Sum-rule bounds on the π polarizability of vinyl chloride

Vinyl chloride, C₂H₃Cl, is the planar all-trans zigzag CH₂–CH–Cl, numbered 1 to 3 in that order. Its chain bonds lie in the yz plane at ±30° to +y, with the even atoms towards +z, and all its angles are 120°. It has C1–C2 = 1.34, C2–Cl3 = 1.74 and C–H = 1.09 Å. Ĥ is the Coulomb Hamiltonian of 4 π electrons (28 more are frozen) in 3 orbitals: π₁² π₂² of Hartree–Fock (RHF) in cc-pVDZ, and the virtual π combination closest to the STO-3G space. Its rounded integrals define a finite-basis problem, not the continuum one. Energies are in Eh, with totals counted from E(RHF) = −536.960 Eh. The Fock levels are π₁ −0.508 (70% on Cl3), π₂ −0.367 (41% on C1) and π₃ 0.262 (50% on C1). Percentages are uncertified weights of orbitals on atoms and, below, of vectors in excitations i → a of the RHF determinant (only the largest are listed).

ψ is the lowest of 6 ¹A′ states (in Cs). An excited state n, at ω above it, has strength s = |⟨n|Y|ψ⟩|², where Y sums the electrons' coordinates. Bound α_yy = 2Σs/ω, and likewise α_zz, in atomic units, from the sums m_k = Σsωᵏ, which are expectation values in ψ, and a sharp floor under ω. Bounds are rounded outwards. Widths are taken from the printed bounds; other table entries, intermediate steps and diagnostics use unrounded values.

Y takes ψ into 5 excited ¹A′ states, as 99.5% π₂ → π₃. The lowest (98% π₂ → π₃) has ω ≥ Δ = 0.459. Both ψ and Δ come from an untimed diagonalization, and are then verified. The sums are m₀ = 1.90969, m₁ = 0.882255, m₂ = 0.408461 and m₃ = 0.189920. Putting every ω at Δ gives Unsöld's α_yy ≤ 2m₀/Δ = 3.8194/0.459 ≈ 8.33. The mean is a₁ = m₁/m₀ = 0.46199, so by convexity α_yy ≥ 3.8194/0.46199 ≈ 8.267. With the variance b₁² = m₂/m₀ − a₁² ≈ 0.00046, the worst case is a 2×2 matrix with elements a₁, b₁ and a* that has one level at Δ. That needs a* = 0.459 + 0.00046/(0.46199 − 0.459) ≈ 0.61, so α_yy ≤ 3.8194/(0.46199 − 0.00046/0.6114) ≈ 8.281. From m₃ the true element is a₂ ≈ 0.9364, and 3.8194/(0.46199 − 0.00046/0.9364) > 8.2759 is a lower bound again. In general the sums through m_2k fix k Lanczos steps, and α_yy = 2m₀/(a₁ − b₁²/(a₂ − b₂²/…)). As the derivatives of 1/ω alternate in sign, this is too low when cut off after a_k (Gauss), and too high when closed by the a* that puts a pole at Δ (Radau):
k | a_k | b_k | a* | α_yy ≥ | ≤ | width/middle
1 | 0.4620 | 0.02134 | 0.6114 | 8.267 | 8.281 | 0.17%
2 | 0.9364 | 0.4434 | 1.064 | 8.2759 | 8.2782 | 0.028%
3 | 1.223 | 0.2351 | 0.8052 | 8.27778 | 8.27793 | 0.0018%

The 3 steps take 0.3 ms. At k = 2, Gauss puts the rounded strengths 1.906 at 0.461 and 0.004 at 0.937, and Radau 1.854 at 0.459, 0.056 at 0.555 and 0.0004 at 1.448. The uncertified spectrum's main lines are 1.86 at 0.459 (98% π₂ → π₃) and 0.0436 at 0.560 (95% π₁ → π₃). Radau's pole at Δ gives 98% of its bound, and the real level 98% of α_yy. The upper side has 11% of the unrounded slack. The oscillator strengths sum to 2m₁ = 1.76, against 4 active electrons.

Z takes ψ into 5 excited ¹A′ states, as 59% π₁ → π₃ and 41% π₂ → π₃. The lowest (98% π₂ → π₃) has ω ≥ Δ = 0.459. Here m₀ = 0.5433, so α_zz ≤ 1.087/0.459 ≈ 2.37, and then:
k | a_k | b_k | a* | α_zz ≥ | ≤ | width/middle
1 | 0.5326 | 0.04927 | 0.4920 | 2.040 | 2.060 | 0.98%
2 | 0.6171 | 0.3199 | 1.277 | 2.0555 | 2.0579 | 0.12%
3 | 1.392 | 0.2487 | 0.9946 | 2.05759 | 2.05771 | 0.0058%

By each table's last row, the difference α_yy − α_zz lies in [6.22007, 6.22034], and its sign is settled at k = 1. At a frequency ν < 0.459, 2/ω becomes 1/(ω − ν) + 1/(ω + ν). At k = 3, the ν² coefficient of α_yy lies in [38.9731, 38.9814], and α_yy(ν) in:
ν | k = 1 | k = 2 | k = 3
0.14 | [9.103, 9.125] | [9.1160, 9.1203] | [9.11948, 9.11985]
0.28 | [13.067, 13.149] | [13.108, 13.134] | [13.1276, 13.1313]
0.41 | [38.9, 40.6] | [39.54, 40.41] | [40.08, 40.35]

Changing C2–Cl3 from 1.74 Å, with new orbitals:
C2–Cl3 | Δ | m₀ | a₁ | b₁ | α_yy at k = 1 | at k = 3
1.50 Å | 0.441 | 2.278 | 0.4426 | 0.0234 | [10.292, 10.310] | [10.3046, 10.3047]
1.90 Å | 0.467 | 1.751 | 0.4717 | 0.0220 | [7.422, 7.436] | [7.43318, 7.43337]
2.10 Å | 0.474 | 1.620 | 0.4799 | 0.0229 | [6.753, 6.768] | [6.76471, 6.76489]

So α_yy falls at each step from 1.50 Å to 2.10 Å.